The form factor and inner probability of an electron screened by a frozen 1s cloud, for l = 0

One particle moves in the 3D continuum with H = −½∇² + V, where V = −7/r + (−1/r − 8) exp(−16r). Its lowest state with angular momentum l = 0 is ψ, with energy E₀. Enclose the form factor F = ⟨sin(qr)/(qr)⟩ at q = 15/2 and the inner probability P that r < 1/3, using trial functions that are exp(−κr) times a polynomial of n terms. Bounds are rounded outwards. Widths are taken from the printed bounds; other table entries, intermediate steps and diagnostics use unrounded values.

The bound τ is rounded up, except where it multiplies another number. The table's energies E are rounded up too.

The cloud's potential is positive, so V ≥ −8/r, and the second l = 0 level is at least that Coulomb problem's, β = −8.

Take the radial trial function φ = (1 + r/8)g, with g = exp(−8r). Averages over the density g²r² are [rᵏ exp(−μr)] = 2048(k + 2)!/(16 + μ)^(k + 3). Hφ = hg, with h = 7/(8r) − 247/8 − 4r + (−1/r − 65/8 − r) exp(−16r). The squared norm is 1 + 3/64 + 3/4096 = 4291/4096, while [(1 + r/8)h] = 7 − 1969/64 − 1509/1024 − 3/128 − 2 − 33/32 − 387/16384 − 3/16384 = −231979/8192 ≈ −28.3177 and [h²] = 63601609/82944 ≈ 766.802. So E ≈ −27.031, which before rounding leaves the variance σ² ≈ 1.2869. By Temple and Eckart, φ's angle to ψ has tan θ ≤ τ = σ/(β − E) = 1.1344/19.031 ≈ 0.05961.

Expanding ⟨ψ|A|φ⟩ about either state shows that their means differ by at most τ(Δ + Δ_ψ), where Δ and Δ_ψ are the standard deviations of A in φ and ψ. For A = sin(15r/2)/(15r/2), φ has ⟨A⟩ ≈ 0.6647 and ⟨A²⟩ ≈ 0.52459, so Δ = 0.2877. The gap limits ψ's spread: Aψ's excited part has the energy ½⟨A′²⟩, so Δ_ψ² ≤ ⟨A′²⟩/(2(β − E)) ≤ 0.6079², as |A′| ≤ 15/4. So ⟨A⟩ ≤ 0.6647 + 0.05961×(0.2877 + 0.6079) ≈ 0.7181, and likewise ⟨A⟩ ≥ 0.611.

In φ, P = 1 − 21.728 exp(−16/3) ≈ 0.8951 = sin²(1.241). A projector's angle changes by at most θ ≤ 0.05954, so P lies in [0.855, 0.929].

Each row takes the round κ with the least τ, in a range set by a numerical estimate of ⟨r⟩, with round coefficients up to n = 2 and Ritz vectors beyond, all evaluated in exact rationals. The times leave out the search:
n | κ | ms | E | σ | τ | F in φ | in ψ | P in φ | in ψ
1 | 8 | 0.5 | −27.0000 | 1.50 | 0.0792 | 0.6722 | [0.601, 0.743] | 0.9008 | [0.848, 0.943]
2 | 8 | 0.9 | −27.0308 | 1.13 | 0.0597 | 0.6647 | [0.611, 0.719] | 0.8951 | [0.855, 0.929]
3 | 9 | 2 | −27.0582 | 0.176 | 0.00922 | 0.6472 | [0.638, 0.656] | 0.8794 | [0.873, 0.886]
4 | 9 | 3 | −27.0583 | 0.0855 | 0.00449 | 0.6471 | [0.6429, 0.6512] | 0.8791 | [0.8761, 0.8821]
6 | 7 | 6 | −27.0584 | 0.0314 | 0.00165 | 0.6471 | [0.6455, 0.6486] | 0.8792 | [0.8780, 0.8803]
8 | 11 | 8 | −27.0584 | 0.00567 | 0.000298 | 0.64709 | [0.64682, 0.64737] | 0.87919 | [0.87900, 0.87939]
12 | 12 | 16 | −27.0584 | 6.36×10⁻⁵ | 3.34×10⁻⁶ | 0.6470929 | [0.6470898, 0.6470960] | 0.8791940 | [0.8791917, 0.8791962]

The last intervals are 0.00096% and 0.00051% of their middles wide. Finite differences (uncertified) give F = 0.6471 and P = 0.8792, and the rest of the spectrum from −6.38, so β keeps 92% of the gap. The worked φ's true tan θ is 0.032, against 0.060. For F, the true Δ_ψ is 0.299, against the last row's bound of 0.608.